The order of the low levels of BeH₃⁵⁺ (triangle with a tail, R = 1.25 bohr)

Two electrons move in the continuum around fixed nuclei: H(1), H(2) and Be form an equilateral triangle of side R, and H(3) is a distance R beyond Be, on the line from the triangle's centre, where R = 1.25. In atomic units Ĥ = h₁ + h₂ + 1/r₁₂, with h = −∇²/2 − 1/r_H(1) − 1/r_H(2) − 4/r_Be − 1/r_H(3). Energies omit the nuclear repulsion, 1/1.25 + 3·4/1.25 + 2·1/2.415 ≈ 11.228. The point group is C2v, with H(1) at (0, 0.63, −0.95), H(2) at (0, −0.63, −0.95), Be at (0, 0, 0.13) and H(3) at (0, 0, 1.38). Levels are numbered 1¹A₁, 2¹A₁, … in each sector. How much of their order can be proved?

Bounds are rounded outwards (lower ones down, upper ones up). Gaps come from the printed numbers.

The states of h below −1.17 are counted by the eigenvalues above 1 of its Birman–Schwinger kernel. Expanding that in 2024 Sturmians, with a bound on the rest, shows that eigenvalue number 31 is at most 0.945, so there are only 30: 13×a₁ + 7×b₂ + 7×b₁ + 3×a₂. Gaussian orbitals |i⟩ approximate those, and 3×b₂ + 6×a₁ + 3×b₁ + a₂ more allow for correlation. Bounds on their residuals prove h ≥ Σ eᵢ|i⟩⟨i| − 1.17(1 − P), where P projects on all 43. These are the main ones used below, with their radius about the centre of charge, their mean inverse distance from each kind of centre (which shows where they sit) and their e:

orbital | √⟨r²⟩ | ⟨1/r_H(1)⟩ | ⟨1/r_Be⟩ | ⟨1/r_H(3)⟩ | e
1a₁ | 0.451 | 0.81 | 4.00 | 0.80 | −10.405
2a₁ | 1.15 | 1.21 | 1.10 | 0.62 | −4.813
1b₂ | 1.17 | 0.89 | 1.10 | 0.61 | −4.192
3a₁ | 1.40 | 0.57 | 1.15 | 1.27 | −4.141
1b₁ | 1.2 | 0.70 | 1.14 | 0.65 | −3.986
2b₂ | 1.7 | 0.86 | 0.74 | 0.60 | −2.772
4a₁ | 1.7 | 0.68 | 0.74 | 0.75 | −2.755
2b₁ | 1.8 | 0.62 | 0.66 | 0.59 | −2.485
5a₁ | 2.2 | 0.65 | 0.69 | 0.52 | −2.398

Without repulsion a configuration has its bare energy, the sum of its e. A state with an electron outside P is only known to lie above −10.405 − 1.17 = −11.575, a ceiling on every bound from these orbitals. Bazley's projection restores part of the repulsion: by Cauchy–Schwarz, 1/r₁₂ is at least the operator that is (Q r₁₂ Q)⁻¹ on a set Q of configurations and 0 elsewhere, so that replacement lowers every level. Here Q holds all 1849 products, and the true Ĥ in the same space gives upper bounds (36 s). Each gap is relative to the level's distance below the one-electron ion at −10.404.

level | leading configuration (uncertified) | its bare energy | lower | upper | gap
1¹A₁ | (1a₁)² 98% | −10.405 − 10.405 = −20.810 | −18.663 | −18.455 | 2.6%
1³A₁ | 1a₁ 2a₁ 98% | −10.405 − 4.813 = −15.218 | −14.319 | −14.304 | 0.38%
2¹A₁ | 1a₁ 2a₁ 96% | −10.405 − 4.813 = −15.218 | −14.206 | −14.164 | 1.1%
2³A₁ | 1a₁ 3a₁ 98% | −10.405 − 4.141 = −14.546 | −13.715 | −13.701 | 0.42%
1³B₂ | 1a₁ 1b₂ 97% | −10.405 − 4.192 = −14.597 | −13.675 | −13.659 | 0.49%
3¹A₁ | 1a₁ 3a₁ 95% | −10.405 − 4.141 = −14.546 | −13.587 | −13.530 | 1.8%
1¹B₂ | 1a₁ 1b₂ 95% | −10.405 − 4.192 = −14.597 | −13.586 | −13.552 | 1.1%
1³B₁ | 1a₁ 1b₁ 97% | −10.405 − 3.986 = −14.391 | −13.451 | −13.436 | 0.49%
1¹B₁ | 1a₁ 1b₁ 95% | −10.405 − 3.986 = −14.391 | −13.355 | −13.320 | 1.2%
3³A₁ | 1a₁ 4a₁ 97% | −10.405 − 2.755 = −13.160 | −12.504 | −12.491 | 0.62%
2³B₂ | 1a₁ 2b₂ 96% | −10.405 − 2.772 = −13.177 | −12.504 | −12.488 | 0.77%
4¹A₁ | 1a₁ 4a₁ 94% | −10.405 − 2.755 = −13.160 | −12.491 | −12.472 | 0.92%
2¹B₂ | 1a₁ 2b₂ 94% | −10.405 − 2.772 = −13.177 | −12.491 | −12.469 | 1.1%
2³B₁ | 1a₁ 2b₁ 96% | −10.405 − 2.485 = −12.890 | −12.285 | −12.273 | 0.64%
2¹B₁ | 1a₁ 2b₁ 96% | −10.405 − 2.485 = −12.890 | −12.281 | −12.266 | 0.81%
4³A₁ | 1a₁ 5a₁ 90% | −10.405 − 2.398 = −12.803 | −12.244 | −12.226 | 0.99%
5¹A₁ | 1a₁ 5a₁ 80% | −10.405 − 2.398 = −12.803 | −12.202 | −12.165 | 2.1%

The same calculation puts every other level at −12.142 or above, so exactly 9·1 + 8·3 = 33 states lie lower, counting each level's spin and spatial degeneracy. The proved order is 1¹A₁ < 1³A₁ < 2¹A₁ < 2³A₁ < 1³B₂ < {3¹A₁, 1¹B₂} < 1³B₁ < 1¹B₁ < {3³A₁, 2³B₂, 4¹A₁, 2¹B₂} < {2³B₁, 2¹B₁} < 4³A₁ < 5¹A₁, with overlapping enclosures in braces. Repulsion puts 2³A₁ below 1¹B₂, although 1a₁ 3a₁ starts 0.051 above 1a₁ 1b₂.

Separate Temple–Lehmann bounds with correlated Gaussians narrow 1¹A₁ to [−18.4678864, −18.4678446], 1³A₁ to [−14.306939, −14.306450], 2¹A₁ to [−14.16987, −14.16951], 1³B₂ to [−13.661862, −13.661581] and 3¹A₁ to [−13.54108, −13.54047]. That sharpens the order to 1¹A₁ < 1³A₁ < 2¹A₁ < 2³A₁ < 1³B₂ < 1¹B₂ < 3¹A₁ < 1³B₁ < 1¹B₁ < {3³A₁, 2³B₂, 4¹A₁, 2¹B₂} < {2³B₁, 2¹B₁} < 4³A₁ < 5¹A₁.

Where one configuration makes up at least half of both a triplet and a singlet of the same symmetry, the best of these enclosures test Hund's rule. The means are those of the pure configuration in each spin:

configuration | levels | ⟨r₁₂⟩ | ⟨1/r₁₂⟩ | singlet − triplet | lower level
1a₁ 2a₁ | 1³A₁, 2¹A₁ | 1.23, 1.16 | 0.949, 1.13 | [0.136580, 0.137429] | triplet
1a₁ 3a₁ | 2³A₁, 3¹A₁ | 1.33, 1.29 | 0.871, 1.08 | [0.15992, 0.17453] | triplet
1a₁ 1b₂ | 1³B₂, 1¹B₂ | 1.21, 1.13 | 0.983, 1.15 | [0.075581, 0.109862] | triplet
1a₁ 1b₁ | 1³B₁, 1¹B₁ | 1.19, 1.10 | 1.00, 1.19 | [0.081, 0.131] | triplet
1a₁ 4a₁ | 3³A₁, 4¹A₁ | 1.65, 1.65 | 0.699, 0.732 | [0.000, 0.032] | undecided
1a₁ 2b₂ | 2³B₂, 2¹B₂ | 1.63, 1.62 | 0.717, 0.747 | [−0.003, 0.035] | undecided
1a₁ 2b₁ | 2³B₁, 2¹B₁ | 1.79, 1.79 | 0.648, 0.661 | [−0.008, 0.019] | undecided
1a₁ 5a₁ | 4³A₁, 5¹A₁ | 2.12, 2.09 | 0.617, 0.701 | [0.024, 0.079] | triplet